A two-dimensional positive trion: a lower bound from the local energy, built term by term

Particles 1, 2 and 3 move in the xy plane with masses 10, 10 and 1 and charges 1, 1 and −1, and their centre of mass is at rest. The distances of 1 and 2 from 3 are a and b, and from each other u. Throughout, ∇² stands for Σ∇ᵢ²/mᵢ and ∇f·∇g for Σ∇ᵢf·∇ᵢg/mᵢ, summed over the moving particles. E is the ground-state energy. In units with ħ = 1, in which the Coulomb energy of unit charges at unit distance is 1,
  H = −∇²/2 + V, with V = −1/a − 1/b + 1/u.
A large variational calculation gives E ≈ −2.20996 (computed), and the continuum starts at −20/11. The task is to prove a lower bound without a basis set.

Use Hylleraas's coordinates s = a + b, t = a − b and u. Let p = ab, and let c = (a² + b² − u²)/(2ab) be the cosine of the angle at 3. So V = 1/u − s/p, and the configurations are |t| ≤ u ≤ s. The lowest state is unique and has no nodes, so it is a function of s, t and u that is even in t. With Δ = ∇²,
  |∇s|² = 11/5 + 2c, |∇t|² = 11/5 − 2c, |∇u|² = 1/5, ∇s·∇t = 0, ∇s·∇u = s(1 − c)/(10u), ∇t·∇u = t(1 + c)/(10u), Δs = 11s/(10p), Δt = −11t/(10p), Δu = 1/(5u).

The local energy of φ = exp(−S) is
  W = Hφ/φ = V + ΔS/2 − |∇S|²/2.
For any state ψ of this form, integration by parts gives ⟨ψ|H − W|ψ⟩ = ∫|∇ψ − ψ∇φ/φ|²/2 ≥ 0, so E ≥ inf W (Barta's inequality). Here S must be finite inside the region. It may have cusps, but no kink across a surface, which would add a delta function to W. W is concave in the coefficients of S, so optimizing them is a convex problem with one constraint for each configuration, and only a few constraints are active. Adding a multiple of f to S changes W at the rate Δf/2 − ∇S·∇f. It can raise the best bound by at most its coefficient times the sum of these rates, weighted by the active constraints' Lagrange multipliers. Limits are for ε → 0⁺. Where W diverges, the constraint is that its leading coefficient is not negative, and the rates are those of that coefficient. The rates use the printed coefficients. Multipliers and optimized values are only computed. The multipliers add up to 1, apart from those where W diverges, and negligible ones are left out. “Proved” means that W ≥ the bound, with its denominators cleared, was verified rigorously for all configurations by Bernstein subdivision. Proved bounds are rounded down, and the gaps and their percentages come from the bounds and E as printed.

Start with S = αs + βu, for which
  W = (β + 10)/(10u) − 11α²/10 − β²/10 − αβs(1 − c)/(10u) + (11α − 20)s/(20p) − α²c.
With β = 0 and α = 1.82, E ≥ −7 is proved, which leaves a gap of 4.8 to the computed E.
At the optimum, the active constraints are:
  (1) s = 2/ε, t = 1/ε, u = 1/ε (both far away, in line on the same side of 3): W → −2.1α² − 0.1β², multiplier 1
  (2) s = 1 + ε, t = 1, u = 1 (particle 2 at 3, in line on the same side of 3): εW → 1.1α − 2, multiplier 6.9

Each new term comes from a scan of simple ones, with constants sized from the variational wave function. Every candidate in turn is added, with all the coefficients roughly optimized, and one is picked by how much of the gap it closes, with a penalty for a long Δf. The other candidates shown are sampled afterwards, favouring those that gain, but leaving out any that beat it or nearly tie. Pairs of the candidates shown are tried too, though some may be skipped. A pair is kept only if it looks clearly better than those tried that include the term picked and have no tiny coefficient. The search also tries dropping a term that it added earlier, or changing any constant in it. These tries are reported only when they are adopted.

Round 1. About 80 candidates are tried for a term γf, including these:
  f = ln(1 + a²) + ln(1 + b²), Δf = 22/(5(1 + a²)) − 22a²/(5(1 + a²)²) + 22/(5(1 + b²)) − 22b²/(5(1 + b²)²).
  f = 1/(1 + s + u), Δf = −1/(5u(1 + s + u)²) − 11s/(10p(1 + s + u)²) + 4(6 + 5c)/(5(1 + s + u)³) + 2s(1 − c)/(5u(1 + s + u)³).
  f = ln(0.3 + u), Δf = 6/(u(3 + 10u)²).
  f = t²/s, Δf = 22/(5s) + 22t²/(5s³) − 33t²/(10sp) − 4c/s + 4t²c/s³.
  f = t⁴/s³, Δf = 12t²(11 − 10c)/(5s³) + 12t⁴(11 + 10c)/(5s⁵) − 77t⁴/(10s³p).
  f = st²/(s² + t²), Δf = 2s(s⁶ − 36s⁴t² + 20s⁴u² − 23s²t⁴ − 80s²t²u² + 14t⁶ + 60t⁴u²)/(5(s² + t²)³(s² − t²)).
With all the coefficients optimized again:
  f | rates at (1), (2) | weighted sum | best γ | bound
  ln(1 + a²) + ln(1 + b²) | 0, 0 | 0 | no gain (meaning under about 1% of what is left to gain)
  1/(1 + s + u) | 0, −0.12 | −0.83 | no gain
  ln(0.3 + u) | 0, 0 | 0 | no gain
  t²/s | 1.9, −3.3 | −21 | −0.10 | −5.5
  t⁴/s³ | 1.4, −7.7 | −52 | −0.025 | −6.3
  st²/(s² + t²) | 0.92, −0.55 | −2.9 | −0.20 | −6.4
Keep t²/s, so that S = αs + βu + γt²/s.
With γ = −0.1, β = 0.8 and α = 1.53, E ≥ −5.7 is proved, which leaves a gap of 3.5.
At the optimum, the active constraints are:
  (1) s = 1/ε² + 1/ε, t = 1/ε², u = 1/ε² (both far away, in line on the same side of 3): W → −2.1α² + 4.2αγ − 0.1β² − 0.4βγ − 2.5γ², multiplier 1
  (2) s = 1.25ε, t = ε, u = 1.25ε (both at 3, in line on opposite sides of 3): εW → 44α/9 + 2β/25 − 11108γ/1875 − 364/45, multiplier 0.9
  (3) s = 1.42ε, t = ε, u = 1.42ε (both at 3, in line on opposite sides of 3): the coefficient of 1/ε in W, multiplier 0.78

Round 2. About 80 candidates are tried for a term δf, including these:
  f = s²/(0.5 + s), Δf = 4(43s² − t² − 20u² + 66s³ + 44s⁴)/(5(1 + 2s)³(s² − t²)).
  f = t²/(3 + s²), Δf = 2(11 − 10c)/(5(3 + s²)) − 11t²/(5p(3 + s²)) − 2t²(11 + 10c)/(5(3 + s²)²) − 11s²t²/(5p(3 + s²)²) + 8s²t²(11 + 10c)/(5(3 + s²)³).
  f = t²/(1 + s²), Δf = 2(11 − 10c)/(5(1 + s²)) − 11t²/(5p(1 + s²)) − 2t²(11 + 10c)/(5(1 + s²)²) − 11s²t²/(5p(1 + s²)²) + 8s²t²(11 + 10c)/(5(1 + s²)³).
  f = 1/(1 + s + u).
  f = u³/(0.5 + s)², Δf = 9u/(5(0.5 + s)²) + 6su(c − 1)/(5(0.5 + s)³) − 11su³/(5p(0.5 + s)³) + 6u³(11 + 10c)/(5(0.5 + s)⁴).
With all the coefficients optimized again:
  f | rates at (1), (2), (3) | weighted sum | best δ | bound
  s²/(0.5 + s) | −6.8, 0, 0 | −6.8 | −1.1 | −4.2
  t²/(3 + s²) | 0, 0, 0 | 0 | no gain
  t²/(1 + s²) | 0, 0, 0 | 0 | no gain
  1/(1 + s + u) | 0, −5.0, −3.1 | −6.9 | −1.3 | −4.1
  u³/(0.5 + s)² | 13, 0, 0 | 13 | 0.050 | −5.3
Keep 1/(1 + s + u), so that S = αs + βu + γt²/s + δ/(1 + s + u).
With δ = −1.3, γ = −0.34, β = 0.8 and α = 1.05, E ≥ −4.07 is proved, which leaves a gap of 1.9.
At the optimum, the active constraints are:
  (1) s = 0.79, t = 0.56, u = 0.56 (in line on the same side of 3): multiplier 0.81
  (2) s = 0.25, t = 0, u = 0.25 (in line on opposite sides of 3): multiplier 0.11
  (3) s = 1/ε² + 1/ε, t = 1/ε², u = 1/ε² (both far away, in line on the same side of 3): W → −2.1α² + 4.2αγ − 0.1β² − 0.4βγ − 2.5γ², multiplier 0.08
Constraint (1) lies on u = t, where
  W = γ/(5s) + 21γt²/(5s³) + (β + 10)/(10t) − δ/(10t(1 + s + t)²) − 11δs/(5(1 + s + t)²(s² − t²)) + 22δ/(5(1 + s + t)³) + (11α − 20)s/(5(s² − t²)) − 33γt²/(5s(s² − t²)) − (β + 2γt/s − δ/(1 + s + t)²)²/10 − 21(α − γt²/s² − δ/(1 + s + t)²)²/10.

Round 3. About 80 candidates are tried for a term ηf, including these:
  f = t⁴/s³.
  f = t²/(10 + s + u), Δf = 2(11 − 10c)/(5(10 + s + u)) − 11t²/(5p(10 + s + u)) − t²(3 + 2c)/(5u(10 + s + u)²) − 11st²/(10p(10 + s + u)²) + 2st²(1 − c)/(5u(10 + s + u)³) + 4t²(6 + 5c)/(5(10 + s + u)³).
  f = t²/(3 + u)², Δf = 2(11 − 10c)/(5(3 + u)²) − 11t²/(5p(3 + u)²) − 2t²(3 + 2c)/(5u(3 + u)³) + 6t²/(5(3 + u)⁴).
  f = t²/(2 + s)², Δf = 2(11 − 10c)/(5(2 + s)²) − 11t²/(5p(2 + s)²) − 11st²/(5p(2 + s)³) + 6t²(11 + 10c)/(5(2 + s)⁴).
  f = t²/(1 + s + u), Δf = 2(11 − 10c)/(5(1 + s + u)) − 11t²/(5p(1 + s + u)) − t²(3 + 2c)/(5u(1 + s + u)²) − 11st²/(10p(1 + s + u)²) + 2st²(1 − c)/(5u(1 + s + u)³) + 4t²(6 + 5c)/(5(1 + s + u)³).
  f = ln(2 + s + u), Δf = 1/(5u(2 + s + u)) + 11s/(10p(2 + s + u)) − 2(6 + 5c)/(5(2 + s + u)²) + s(c − 1)/(5u(2 + s + u)²).
  f = su, Δf = s(2 − c)/(5u) + 11su/(10p). It makes ε²W → −η²/10 at s = 1/ε + 1, t = 0, u = 1, so η = 0.
With all the coefficients optimized again:
  f | rates at (1), (2), (3) | weighted sum | best η | bound
  t⁴/s³ | 3.4, 0, 17 | 4.1 | 0.064 | −3.88
  t²/(10 + s + u) | −0.38, 0.4, 1.4 | −0.15 | −0.35 | −4.03
  t²/(3 + u)² | −0.35, 0.40, 0 | −0.24 | −2.9 | −3.54
  t²/(2 + s)² | −0.48, 0.83, 0 | −0.30 | −1.2 | −3.77
  t²/(1 + s + u) | −1.8, 2.8, 1.4 | −1.0 | −1.4 | −3.14
  ln(2 + s + u) | −0.33, 3.1, 0 | 0.074 | no gain
Keep t²/(1 + s + u), so that S = αs + βu + γt²/s + δ/(1 + s + u) + ηt²/(1 + s + u).
With η = −1.4, δ = −1.7, γ = 0.13, β = 0.5 and α = 1, E ≥ −3.16 is proved, which leaves a gap of 0.95.
At the optimum, the active constraints are:
  (1) s = 0.57, t = 0.4, u = 0.4 (in line on the same side of 3): multiplier 0.58
  (2) s = 1/ε² + 1/ε, t = 1/ε², u = 1/ε² (both far away, in line on the same side of 3): W → −2.1α² + 4.2αγ + 1.05αη − 0.1β² − 0.4βγ − 0.15βη − 2.5γ² − 1.35γη − 0.1875η², multiplier 0.21
  (3) s = 1/ε² + 1/ε, t = 1/ε², u = 1/ε² + 1/ε (both far away, in line on opposite sides of 3): W → −α²/10 − αβ/5 + αγ/5 + αη/10 − β²/10 + βγ/5 + βη/10 − 17γ²/2 − 17γη/2 − 17η²/8, multiplier 0.21
  (4) s = 0.46 + ε, t = 0.46, u = 0.46 (particle 2 at 3, in line on the same side of 3): εW → 1.1α − 3.3γ − 1375δ/4608 − 10879η/18432 − 2, multiplier 0.19

Round 4. About 80 candidates are tried for a term ζf, including these:
  f = ln(5 + s), Δf = 11s/(10p(5 + s)) − (11 + 10c)/(5(5 + s)²).
  f = u²/(s + u), Δf = (4s³ − s²u + 18su² − 3t²u − 40u³)/(5(s + u)²(s² − t²)).
  f = s²/(0.5 + s).
  f = t⁴/(0.5 + s)³, Δf = 12t²(11 − 10c)/(5(0.5 + s)³) − 22t⁴/(5p(0.5 + s)³) − 33st⁴/(10p(0.5 + s)⁴) + 12t⁴(11 + 10c)/(5(0.5 + s)⁵).
  f = u²/(0.5 + s), Δf = 4/(5(0.5 + s)) + 2s(c − 1)/(5(0.5 + s)²) − 11su²/(10p(0.5 + s)²) + 2u²(11 + 10c)/(5(0.5 + s)³).
With all the coefficients optimized again:
  f | rates at (1), (2), (3), (4) | weighted sum | best ζ | bound
  ln(5 + s) | 0.22, 0, 0, 0.20 | 0.17 | 1.4 | −2.96
  u²/(s + u) | 0.62, 1.3, −0.21, −0.28 | 0.54 | 0.96 | −2.83
  s²/(0.5 + s) | 2.1, −5.1, −0.41, 0.80 | 0.21 | 2.0 | −2.95
  t⁴/(0.5 + s)³ | −0.62, 16, 20, −0.66 | 7.1 | 0.099 | −2.95
  u²/(0.5 + s) | 0.61, 5.2, −0.41, −0.25 | 1.3 | 0.41 | −2.84
Keep u²/(s + u), so that S = αs + βu + γt²/s + δ/(1 + s + u) + ηt²/(1 + s + u) + ζu²/(s + u).
With ζ = 1, η = −1.1, δ = −1.8, γ = 0.02, β = −0.4 and α = 1.15, E ≥ −2.85 is proved, which leaves a gap of 0.64.
At the optimum, the active constraints are:
  (1) s = 0.77, t = 0.42, u = 0.43 (16° apart as seen from 3): multiplier 0.4
  (2) s = 0.74, t = 0.55, u = 0.74 (in line on opposite sides of 3): multiplier 0.33
  (3) s = 1.4/ε, t = 1/ε, u = 1/ε (both far away, in line on the same side of 3): multiplier 0.27

Round 5. The term t²/s now adds little, as the others alone can reach −2.84.
Drop it, so that S = αs + βu + δ/(1 + s + u) + ηt²/(1 + s + u) + ζu²/(s + u).
With ζ = 1, η = −1, δ = −1.7, β = −0.3 and α = 1.16, E ≥ −2.85 is proved, which leaves a gap of 0.64.
At the optimum, the active constraints are:
  (1) s = 0.8, t = 0.47, u = 0.47 (in line on the same side of 3): multiplier 0.44
  (2) s = 0.67, t = 0.45, u = 0.67 (in line on opposite sides of 3): multiplier 0.33
  (3) s = 1.4/ε, t = 1/ε, u = 1/ε (both far away, in line on the same side of 3): multiplier 0.17
  (4) s = 1/ε² + 1/ε, t = 0, u = 1/ε (both far away, in the same direction from 3): W → −2.1α² − 0.1β², multiplier 0.06

Round 6. About 80 candidates are tried for a term γf, including these:
  f = ln(2 + t²), Δf = 2(11 − 10c)/(5(2 + t²)) − 11t²/(5p(2 + t²)) + 4t²(10c − 11)/(5(2 + t²)²).
  f = u³/(2 + s)², Δf = 9u/(5(2 + s)²) + 6su(c − 1)/(5(2 + s)³) − 11su³/(5p(2 + s)³) + 6u³(11 + 10c)/(5(2 + s)⁴).
  f = u/(0.5 + s), Δf = 1/(5u(0.5 + s)) + s(c − 1)/(5u(0.5 + s)²) − 11su/(10p(0.5 + s)²) + 2u(11 + 10c)/(5(0.5 + s)³).
  f = ln(0.5 + s), Δf = 11s/(10p(0.5 + s)) − (11 + 10c)/(5(0.5 + s)²).
  f = u/(2 + s), Δf = 1/(5u(2 + s)) + s(c − 1)/(5u(2 + s)²) − 11su/(10p(2 + s)²) + 2u(11 + 10c)/(5(2 + s)³).
  f = u²/(5 + s), Δf = 4/(5(5 + s)) + 2s(c − 1)/(5(5 + s)²) − 11su²/(10p(5 + s)²) + 2u²(11 + 10c)/(5(5 + s)³).
With all the coefficients optimized again:
  f | rates at (1), (2), (3), (4) | weighted sum | best γ | bound
  ln(2 + t²) | −0.99, 0.57, 0, 0.1 | −0.24 | −0.29 | −2.80
  u³/(2 + s)² | 0.087, −0.19, 3.6, 0 | 0.59 | 0.23 | −2.82
  u/(0.5 + s) | 1.5, −3.0, 0, 0 | −0.33 | −0.72 | −2.78
  ln(0.5 + s) | −2.5, 4.7, 0, 0 | 0.45 | 0.80 | −2.73
  u/(2 + s) | 0.25, −0.64, 0, 0 | −0.10 | −1.5 | −2.79
  u²/(5 + s) | 0.076, −0.11, 2.6, 0 | 0.44 | 0.46 | −2.81
Keep ln(0.5 + s), so that S = αs + βu + δ/(1 + s + u) + ηt²/(1 + s + u) + ζu²/(s + u) + γ ln(0.5 + s).
With γ = 0.8, ζ = 1.8, η = −1, δ = 0.4, β = −0.5 and α = 1.07, E ≥ −2.74 is proved, which leaves a gap of 0.53.
At the optimum, the active constraints are:
  (1) s = 1.13, t = 0.63, u = 0.63 (in line on the same side of 3): multiplier 0.66
  (2) s = 0.65, t = 0.41, u = 0.65 (in line on opposite sides of 3): multiplier 0.34
  (3) s = ε + ε², t = ε, u = ε (both at 3, in line on the same side of 3): ε²W → 1.1α + 2.2γ − 1.1δ − 0.275ζ − 2, multiplier 0.067

Round 7. The term 1/(1 + s + u) now adds little, as the others alone can reach −2.74.
Drop it, so that S = αs + βu + ηt²/(1 + s + u) + ζu²/(s + u) + γ ln(0.5 + s).
With γ = 0.6, ζ = 1.6, η = −1, β = −0.4 and α = 1.12, E ≥ −2.75 is proved, which leaves a gap of 0.54.
At the optimum, the active constraints are:
  (1) s = 1.15, t = 0.65, u = 0.65 (in line on the same side of 3): multiplier 0.66
  (2) s = 0.61, t = 0.38, u = 0.61 (in line on opposite sides of 3): multiplier 0.34

Round 8. About 70 candidates are tried for a term δf, including these:
  f = ln(10 + s²), Δf = 2(11 + 10c)/(5(10 + s²)) + 11s²/(5p(10 + s²)) − 4s²(11 + 10c)/(5(10 + s²)²).
  f = t²/(0.5 + s), Δf = 2(11 − 10c)/(5(0.5 + s)) − 11t²/(5p(0.5 + s)) − 11st²/(10p(0.5 + s)²) + 2t²(11 + 10c)/(5(0.5 + s)³).
  f = u/(0.5 + s).
  f = u³/s², Δf = 3u(1 + 2c)/(5s²) + 6u³(11 + 10c)/(5s⁴) − 11u³/(5s²p).
  f = t²/(3 + u)².
  f = t⁴/s³.
One more from the sample is left out, because its weighted sum of rates is unreliable.
With all the coefficients optimized again:
  f | rates at (1), (2) | weighted sum | best δ | bound
  ln(10 + s²) | −0.28, 0.66 | 0.040 | 0.56 | −2.72
  t²/(0.5 + s) | −0.33, 1.6 | 0.33 | 0.39 | −2.64
  u/(0.5 + s) | 1.35, −3.02 | −0.14 | −0.24 | −2.71
  u³/s² | 3.4, −12 | −1.8 | −0.038 | −2.69
  t²/(3 + u)² | −0.15, 0.19 | −0.034 | −1.5 | −2.69
  t⁴/s³ | 2.3, 12 | 5.6 | 0.0097 | −2.69
Keep t²/(0.5 + s), so that S = αs + βu + ηt²/(1 + s + u) + ζu²/(s + u) + γ ln(0.5 + s) + δt²/(0.5 + s).
With δ = 0.4, γ = 0.5, ζ = 1.1, η = −1.8, β = −0.4 and α = 1.114, E ≥ −2.65 is proved, which leaves a gap of 0.44.

So far, S = 1.114s − 0.4u − 1.8t²/(1 + s + u) + 1.1u²/(s + u) + 0.5 ln(0.5 + s) + 0.4t²/(0.5 + s)
gives E ≥ −2.65. The gap is 9.2% of the first one, and 110% of the binding energy. Optimized, all the terms give −2.64, and leaving out one that was added earlier would give:
  without t²/(1 + s + u): −2.89
  without u²/(s + u): −2.90
  without ln(0.5 + s): −5.5

The search went further. Those steps are left out, as each gained little or was not proved, but they did lead to a better bound. The best one proved is E ≥ −2.6, which leaves a gap of 0.39, and comes from
  S = 1.106s + 0.15u − 1.79t²/(1 + s + u) + 1.1u²/(s + u) + 0.5 ln(0.5 + s) + 0.4t²/(0.5 + s) − 0.8 ln(0.3 + u).